The hyperfine ground state of a trapped electron with 38 nuclei

A spin 1/2, S₁, has H = Σ A S₁·I (model values, MHz) with 6 × ²³Na (I = 3/2, A = 40), 6 × ²³Na (I = 3/2, A = 20), 6 × ³⁹K (I = 3/2, A = 10), 8 × ³⁹K (I = 3/2, A = 8) and 12 × ³⁹K (I = 3/2, A = 2). Bound the lowest energy E₀.

Bounds are rounded outwards (lower ones down, upper ones up), term by term in the sums for δ. Errors come from the printed bounds.

E₀ is at least the sum of the minima of H's parts, and for spins a ≤ b a dot product lies between −a(b+1) and ab. Nucleus by nucleus, E₀ ≥ −6×40×(1/2)×(3/2 + 1) − 6×20×(1/2)×(3/2 + 1) − 6×10×(1/2)×(3/2 + 1) − 8×8×(1/2)×(3/2 + 1) − 12×2×(1/2)×(3/2 + 1) = −635.

Call the groups' total spins S₂ to S₆. A star of bonds has no sign problem, so by Perron–Frobenius the ground state has each at its largest size, K = 6×3/2 = 9 for S₂, 6×3/2 = 9 for S₃, 6×3/2 = 9 for S₄, 8×3/2 = 12 for S₅ and 12×3/2 = 18 for S₆. Lieb–Mattis gives its total spin, S = |9 + 9 + 9 + 12 + 18 − 1/2| = 113/2. The collinear state gives E₀ ≤ −(1/2)×(40×9 + 20×9 + 10×9 + 8×12 + 2×18) = −381, and group by group E₀ ≥ −40×(1/2)×(9 + 1) − 20×(1/2)×(9 + 1) − 10×(1/2)×(9 + 1) − 8×(1/2)×(12 + 1) − 2×(1/2)×(18 + 1) = −421.

Slice the couplings into nested layers, each with one coupling to a sum of spins S(…):
  20 S₁·S₂ ≥ −20×(1/2)×(9 + 1) = −100
  10 S₁·S(2,3) ≥ −10×(1/2)×(18 + 1) = −95
  2 S₁·S(2,3,4) ≥ −2×(1/2)×(27 + 1) = −28
  6 S₁·S(2,3,4,5) ≥ −6×(1/2)×(39 + 1) = −120
  2 S₁·S(2…6) ≥ −2×(1/2)×(57 + 1) = −58
So E₀ ≥ −401.

For spin 1/2 and A > 0 the ground state has every group up and the central spin down, mixed with single flip-flops. Its energy is −ΣAK/2 − δ, where the secular equation reads δ = Σ A²K/(2ΣAK + 2δ − A). Here 2ΣAK = 1524 and A²K = 40²×9 = 14400, 20²×9 = 3600, 10²×9 = 900, 8²×12 = 768, 2²×18 = 72. The right side falls with δ, so upper and lower bounds alternate, starting from half the largest A:
  δ ≤ 20 gives δ ≥ 14400/1524 + 3600/1544 + 900/1554 + 768/1556 + 72/1562 ≥ 9.44 + 2.33 + 0.57 + 0.49 + 0.04 = 12.87
  δ ≥ 12.87 gives δ ≤ 14400/1509.74 + 3600/1529.74 + 900/1539.74 + 768/1541.74 + 72/1547.74 ≤ 9.54 + 2.36 + 0.59 + 0.5 + 0.05 = 13.04
  δ ≤ 13.04 gives δ ≥ 14400/1510.08 + 3600/1530.08 + 900/1540.08 + 768/1542.08 + 72/1548.08 ≥ 9.535 + 2.352 + 0.584 + 0.498 + 0.046 = 13.015
  δ ≥ 13.015 gives δ ≤ 14400/1510.03 + 3600/1530.03 + 900/1540.03 + 768/1542.03 + 72/1548.03 ≤ 9.537 + 2.353 + 0.585 + 0.499 + 0.047 = 13.021
So E₀ ≥ −(1524/4 + 13.021) = −394.021, and E₀ ≤ −394.015.

From above, couple spins of sizes a and b to c (a ⊗ b → c), step by step. In a coupled state Sᵢ acts as gᵢS(X) (projection theorem), with g = 1 at first. Joining X to Y adds the energy G times the product S(X)·S(Y), where G = Σ A gᵢgⱼ over the bonds between them:
  Align S(2,3,4) to 27: g = 1/3.
  Align S(5,6) to 30: g = 2/5 for spin 12 and 3/5 for spin 18.
  S₁ with S(2,3,4), 1/2 ⊗ 27 → 53/2: product (728.75 − 0.75 − 756)/2 = −14, G = 40×(1/3) + 20×(1/3) + 10×(1/3) = 70/3, energy −980/3; g scales by (0.75 − 14)/728.75 = −1/55 and 56/55.
  S(1,2,3,4) with S(5,6), 53/2 ⊗ 30 → 113/2: product (3248.75 − 728.75 − 930)/2 = 795, G = 8×(−1/55)×(2/5) + 2×(−1/55)×(3/5) = −0.08, energy −63.6.
So E₀ ≤ −980/3 − 63.6 = −5854/15, with S = 113/2.

Diagonalizing 6 states certifies −394.0181 ≤ E₀ ≤ −394.0180 MHz. Measured from the upper end, and relative to the 13.018 that it gains below the collinear state, the errors are 1851% for nuclei, 207% for groups, 54% for layers, 0.023% for δ's lower bound on E₀ and 29% for the coupled state. At total Sᶻ = 113/2, ⟨Sᶻ⟩ ≈ −0.483 for S₁, 8.988 for S₂, 8.997 for S₃, 8.999 for S₄, 11.999 for S₅ and 18.000 for S₆.